Charge transfer with three strictly correlated electrons on 6 sites of a triangular lattice

A finite lattice model has three electrons, at most one per site. Along two unit vectors at 60°, the sites are A (1,0), B (1,1), C (2,1), D (1,2), E (0,3), F (1,3):

  A
   B C
    D
   E F

The Coulomb pair energy 60/r is rounded to w = 60, 35, 30, 23, 20 at squared distances r² = 1, 3, 4, 7, 9. For 0 ≤ x ≤ 0.9 the mean occupations are ρ = A 1 − x, B 0.5, C 0.3, D 0.8, E 0.3, F 0.1 + x. A plan is a mixture of configurations (lists of occupied sites) with these means, and V(x) is the least mean repulsion of any plan.

The pair energies are
   B  C  D  E  F
A 60 35 30 23 20
B    60 60 35 30
C       60 30 35
D          60 60
E             60

Lower bounds. For a potential u on the sites, let c be the least of repulsion minus summed u over the 20 configurations. Averaging over a plan gives V(x) ≥ c + Σ u_i ρ_i(x), a line of slope u_F − u_A. Each u below is optimal at the stated x, and a configuration that attains c is in brackets.
1. At x = 0, u = (3, 40, 15, 40, 3, 0) has c = 150 − 83 = 67 (ABD) and Σuρ = 60.4 − 3x, so V ≥ 127.4 − 3x.
2. At x = 0.9, u = (0, 40, 45, 100, 70, 75) has c = 110 − 175 = −65 (ADF) and Σuρ = 142 + 75x, so V ≥ 77 + 75x.
3. Lines 1 and 2 cross at x ≈ 0.65, where u = (0, 40, 40, 65, 40, 40) has c = 110 − 105 = 5 (ADF) and Σuρ = 100 + 40x, so V ≥ 105 + 40x.
4. Lines 1 and 3 cross at x ≈ 0.52, where u = (0, 40, 37, 65, 25, 22) has c = 125 − 102 = 23 (ACD) and Σuρ = 92.8 + 22x, so V ≥ 115.8 + 22x.
5. Lines 1 and 4 cross at x ≈ 0.46, where u = (0, 40, 15, 43, 3, 0) has c = 150 − 83 = 67 (ABD) and Σuρ = 59.8, so V ≥ 126.8.

Upper bounds. At both ends, and wherever the highest line changes, a plan attains it:
x = 0: 0.4 ABD + 0.2 ACD + 0.2 ADE + 0.1 ABF + 0.1 ACE costs 0.4·150 + 0.2·125 + 0.2·113 + 0.1·110 + 0.1·88 = 127.4.
Lines 1 and 5, x = 0.6/3 = 0.2: 0.3 ABD + 0.3 ADF + 0.2 BCE + 0.1 ACD + 0.1 ADE costs 0.3·150 + 0.3·110 + 0.2·125 + 0.1·125 + 0.1·113 = 126.8.
Lines 5 and 4, x = 11/22 = 0.5: 0.3 ADF + 0.3 BDF + 0.2 BCE + 0.1 ACD + 0.1 ADE costs 0.3·110 + 0.3·150 + 0.2·125 + 0.1·125 + 0.1·113 = 126.8.
Lines 4 and 3, x = 10.8/18 = 0.6: 0.4 ADF + 0.3 BDF + 0.2 BCE + 0.1 CDE costs 0.4·110 + 0.3·150 + 0.2·125 + 0.1·150 = 129.
Lines 3 and 2, x = 28/35 = 0.8: 0.5 BDF + 0.2 ADF + 0.2 CEF + 0.1 CDE costs 0.5·150 + 0.2·110 + 0.2·125 + 0.1·150 = 137.
x = 0.9: 0.5 BDF + 0.2 CEF + 0.1 ADF + 0.1 CDF + 0.1 DEF costs 0.5·150 + 0.2·125 + 0.1·110 + 0.1·155 + 0.1·180 = 144.5.
Mixing neighbouring plans attains it in between, so V is exact throughout. Its greatest sag below its end-to-end chord is 10.1, and relative to that the largest gap was 53% with 2 lines, 14% with 3 and 7.8% with 4.

At a kink two potentials are optimal, so their difference stops a combination of counts n from fluctuating:
x | slope | in every optimal plan
0.2 | −3 → 0 | n(D) − n(A) = 0
0.5 | 0 → 22 | n(AB) = 1
0.6 | 22 → 40 | 6n(F) + 5n(E) + n(C) = 6, and also n(CF) = 1
0.8 | 40 → 75 | 7n(DF) + 6n(E) + n(C) = 14, and also n(ABC) = 1
For any bias b between 40 and 75, V(x) − bx is least at x = 0.8.